Two qubits with Heisenberg exchange, and two modes with transverse coupling

With Pauli matrices X, Y, Z and untruncated oscillators a and b, in units of a's quantum,
H = 1.5Z₁ + 3Z₂ + 0.5(X₁X₂ + Y₁Y₂ + Z₁Z₂) + a†a + 0.5b†b + 0.3X₂(a + a†) + 0.4(X₁ + X₂)(b + b†).
Bound the ground energy E from below, by sums of squares and by constraints on the ground state's moments.

Bounds are rounded outwards (lower ones down, upper ones up). Gaps and percentages come from the printed numbers, unless stated otherwise.

H is real and commutes with Z₁Z₂(−1)^(a†a + b†b). A Ritz state with up to 10 quanta gives E ≤ −4.10787474, which is S ≈ 0.108 below the uncoupled level at −4.000. Dropping the squares A†A with A = 0.3X₂ + a and 0.5A†A with A = 0.8(X₁ + X₂) + b leaves −0.73 + 1.5Z₁ + 3Z₂ − 0.14X₁X₂ + 0.5(Y₁Y₂ + Z₁Z₂), so E ≥ −4.7753, a gap of 6.2 S.

Any other squares A†A may be dropped too, if what remains acts on the qubits alone. Letting A combine a, a†, b, b† and qubit operators of the same symmetry gives −4.1123, closing 99% of that gap. Further terms in A, the best pair first, with the runners-up in brackets:
Z₁b and Z₁b†: −4.10874, 99.9% closed (in their place, the pair with Z₁Z₂b would reach about −4.10886 and that with X₁X₂b −4.10978).

Pruned and rounded, such a certificate is H = R + Σ Qᵢⱼvᵢ†vⱼ, with Q positive semidefinite and given by its lower triangle:
v = (X₁, iY₁, X₂, iY₂, a, a†, b, b†),
Q = [0.55; −0.5, 0.47; 0.26, −0.24, 1.28; −0.25, 0.24, −1.25, 1.24; −0.01, −0.01, 0.18, −0.12, 0.98; 0.01, −0.01, 0.12, −0.12, 0, 0.02; 0.24, −0.16, 0.21, −0.19, −0.02, 0.01, 0.41; 0.16, −0.16, 0.19, −0.19, −0.01, 0.02, 0, 0.09].
Expanding reproduces H's terms with oscillators, for example:
X₂a: 0.18 + 0.12 = 0.3
X₁b: 0.24 + 0.16 = 0.4
X₂b: 0.21 + 0.19 = 0.4
a†a: 0.98 + 0.02 = 1
b†b: 0.41 + 0.09 = 0.5
X₁a: −0.01 + 0.01 = 0
iY₁a: 0.01 − 0.01 = 0
iY₂a: 0.12 − 0.12 = 0
iY₁b: 0.16 − 0.16 = 0
iY₂b: 0.19 − 0.19 = 0
What remains is R = −3.65 + 0.5(Z₁ + Z₂) − 0.02(X₁X₂ − Y₁Y₂) + 0.5Z₁Z₂, whose lowest eigenvalue gives E ≥ −4.151. This short version closes 94% of the first gap.

Allowing every A that is linear in the oscillators is the same as minimizing ⟨H⟩ over moments of degree 2 with all ⟨A†A⟩ ≥ 0, and gives −4.107900. An eigenstate also has ⟨[H, O]⟩ = 0, which that optimum violates. Of the most violated cases, these four gain most, with shares from unrounded bounds:
[H, X₁X₂ab] = −0.4(X₁a + X₂a) − 0.3X₁b − 1.5X₁X₂ab + 6iX₁Y₂ab + 3iY₁X₂ab has the mean −0.0042. Imposed alone, it closes 5.7% of what is left.
[H, X₁X₂a²] = −0.6X₁a − 2X₁X₂a² + 6iX₁Y₂a² + 3iY₁X₂a² has the mean 0.0053. Imposed alone, it closes 4.7% of what is left.
[H, X₁X₂b†a] = 0.4(X₁a + X₂a) − 0.3X₁b† − 0.5X₁X₂b†a + 6iX₁Y₂b†a + 3iY₁X₂b†a has the mean −8.0e-4. Imposed alone, it closes 4.0% of what is left.
[H, X₁X₂b²] = −0.8(X₁b + X₂b) − X₁X₂b² + 6iX₁Y₂b² + 3iY₁X₂b² has the mean 0.0031. Imposed alone, it closes 1.8% of what is left.
A ground state has ⟨O†[H, O]⟩ ≥ 0 as well, since O cannot lower its energy. The cases that limit the fourth moments are
O = a²: ⟨0.6X₂a†²a + 2a†²a²⟩ ≤ 0.
O = ab: ⟨0.4(X₁a†b†a + X₂a†b†a) + 0.3X₂a†b†b + 1.5a†b†ab⟩ ≤ 0.
O = b²: ⟨0.8(X₁b†²b + X₂b†²b) + b†²b²⟩ ≤ 0.

In the table O runs over the products whose commutator fits the degree, and ⟨Oᵢ†[H, Oⱼ]⟩ is a positive matrix.
constraints | moments | lower bound | gap/S | time
degree 2: squares | 65 | −4.107900 | 2.3e-4 | 20 ms
and [H, O] | 65 | −4.107885 | 9.5e-5 | 30 ms
and O†[H, O] | 65 | −4.1078838 | 8.4e-5 | 70 ms
degree 4: squares alone | 291 | −4.107900 | 2.3e-4 | 0.2 s
and O†[H, O] for O = a², ab, b² | 291 | −4.10787574 | 9.3e-6 | 0.2 s
and [H, O] | 291 | −4.10787510 | 3.3e-6 | 0.3 s
and O†[H, O] | 291 | −4.10787475* | 9.3e-8 | 1 s
*Proved, but the solver was too inaccurate to tell whether these constraints give more.
Squares of degree 4 alone gain nothing, as their quartic terms cannot cancel. The solver's residuals are bounded with the ground state's ‖aᵏψ‖ ≤ 0.3ᵏ and ‖bᵏψ‖ ≤ 1.6ᵏ, which follow from taking those powers for O. Maximizing ⟨H⟩ under the last row's constraints gives E ≤ −4.1078747 with no trial state.

With ⟨H⟩ held below the Ritz bound, the sixth row encloses these moments of the equal mixture of ground states:
moment | first row's optimum (uncertified) | proved
⟨Z₁⟩ | −0.943 | [−0.9430, −0.9429]
⟨Z₂⟩ | −0.986 | [−0.9862, −0.9861]
⟨X₁X₂⟩ | 0.043 | [0.0425, 0.0426]
⟨Y₁Y₂⟩ | −0.004 | [−0.0044, −0.0043]
⟨Z₁Z₂⟩ | 0.931 | [0.9306, 0.9308]
⟨X₂a⟩ | −0.056 | [−0.0563, −0.0562]
⟨X₁b⟩ | −0.206 | [−0.2060, −0.2059]
⟨X₂b⟩ | −0.082 | [−0.0820, −0.0819]
⟨a²⟩ | 0.017 | [0.0168, 0.0169]